Bottom of the lowest band, from local energies, in a square lattice with plane group p4

A particle in the infinite continuum has H = −∇² + V, where

V = 1.5 C₁ + C₂
C₁ = cos(2x + y) + cos(x − 2y)
C₂ = cos 3x + cos 3y

Lengths are in units of a/2π and energies of (2πħ/a)²/2m, for a square of side a. Reciprocal vectors G = (h, j) have integer entries, and |G|² = h² + j². Bound the least energy E₀, which is measured from V's mean.

Bounds are rounded outwards (lower ones down, upper ones up). Percentages come from the printed numbers.

Term by term, V ≥ v = −(1.5×2 + 1×2) = −5. To improve on E₀ ≥ −5, write H = (∇ + ∇S)†·(∇ + ∇S) + ε, with S real and periodic. Here ε = V + ∇²S − |∇S|² is the local energy of exp(−S). The first term is nonnegative and annihilates exp(−S), so min ε ≤ E₀ ≤ max ε (Barta).

Build S from C₁ and C₂. Each symmetrized wave C below has −∇²C = tC, so its coefficient in ∇Cᵢ·∇Cⱼ is that in CᵢCⱼ times (tᵢ + tⱼ − t)/2.

wave | t | size at most
C₁ | 5 | 2
C₂ | 9 | 2
C₃ = cos x cos y | 2 | 1
C₄ = cos 2x cos 2y | 8 | 1
C₅ = cos(3x − y) + cos(x + 3y) | 10 | 2
C₆ = cos 3x cos 3y | 18 | 1
C₇ = cos(4x + 2y) + cos(2x − 4y) | 20 | 2
C₈ = cos(4x − 2y) + cos(2x + 4y) | 20 | 2
C₉ = cos(5x + y) + cos(x − 5y) | 26 | 2
C₁₀ = cos 6x + cos 6y | 36 | 2

C₁² = 1 + C₅ + (1/2) C₇, so |∇C₁|² = 5 − (5/2) C₇
C₁C₂ = C₃ + C₄ + (1/2) C₈ + (1/2) C₉, so ∇C₁·∇C₂ = 6 C₃ + 3 C₄ − (3/2) C₈ − 3 C₉
C₂² = 1 + 2 C₆ + (1/2) C₁₀, so |∇C₂|² = 9 − (9/2) C₁₀

For S = s₁C₁ + s₂C₂, ε has mean −5 s₁² − 9 s₂², and its terms include C₁ times 1.5 − 5 s₁ and C₂ times 1 − 9 s₂.

The coefficients 0.3 and 1/9 would make ∇²S cancel V. Tuned for a term-by-term estimate, S = 0.3 C₁ + 0.11 C₂ gives
ε = −0.5589 + 0.01 C₂ − 0.396 C₃ − 0.198 C₄ + 0.225 C₇ + 0.099 C₈ + 0.198 C₉ + 0.05445 C₁₀.
The waves add up to at most 1.7669 in size, so E₀ ≥ −2.326.

Tuned for the true minimum, S = 0.27 C₁ + 0.073 C₂ gives
ε = −0.412461 + 0.15 C₁ + 0.343 C₂ − 0.23652 C₃ − 0.11826 C₄ + 0.18225 C₇ + 0.05913 C₈ + 0.11826 C₉ + 0.0239805 C₁₀.
Subdivision proves −1.307 ≤ ε ≤ 0.99 everywhere.

Since min ε is concave in S, it can be maximized numerically, and then proved by subdivision. The listed waves join S in order of their terms' sizes in the last ε above. The shortfall is measured from the upper end of −0.5922 ≤ E₀ ≤ −0.5921, which Ritz's method and a Schur complement give in 424 fully symmetric functions (the ground state is positive, so it has that symmetry).

waves in S | rounded coefficients of C₁, C₂ | E₀ ≥ | relative shortfall | time
C₁ and C₂ | 0.27, 0.074 | −1.305 | 120% | 29 ms
+ C₃, C₇ | 0.26, 0.086 | −1.056 | 78% | 64 ms
+ C₄, C₈, C₉ | 0.27, 0.092 | −0.846 | 43% | 87 ms
+ C₅, C₆, C₁₀ | 0.28, 0.091 | −0.835 | 41% | 0.1 s
+ 10 more from the previous row's ε | 0.29, 0.097 | −0.699 | 18% | 0.2 s
+ 20 more from the previous row's ε | 0.28, 0.098 | −0.621 | 4.9% | 1.0 s

The dual of the first row minimizes the energy over densities subject only to the uncertainty relation ⟨−∇²⟩ ≥ (25/4) ⟨C₁⟩²/⟨5 − (5/2) C₇⟩ and those for other mixtures of C₁ and C₂. These means are uncertified:

mean of | relaxed density | ground state
C₁ | −0.99 | −0.66
C₂ | −0.73 | −0.33
−∇² | 0.91 | 0.73

Second-order perturbation theory gives −1.5²×1/5 − 1²×1/9 ≈ −0.56111, which is provably too high, by about 5.2% of |E₀|.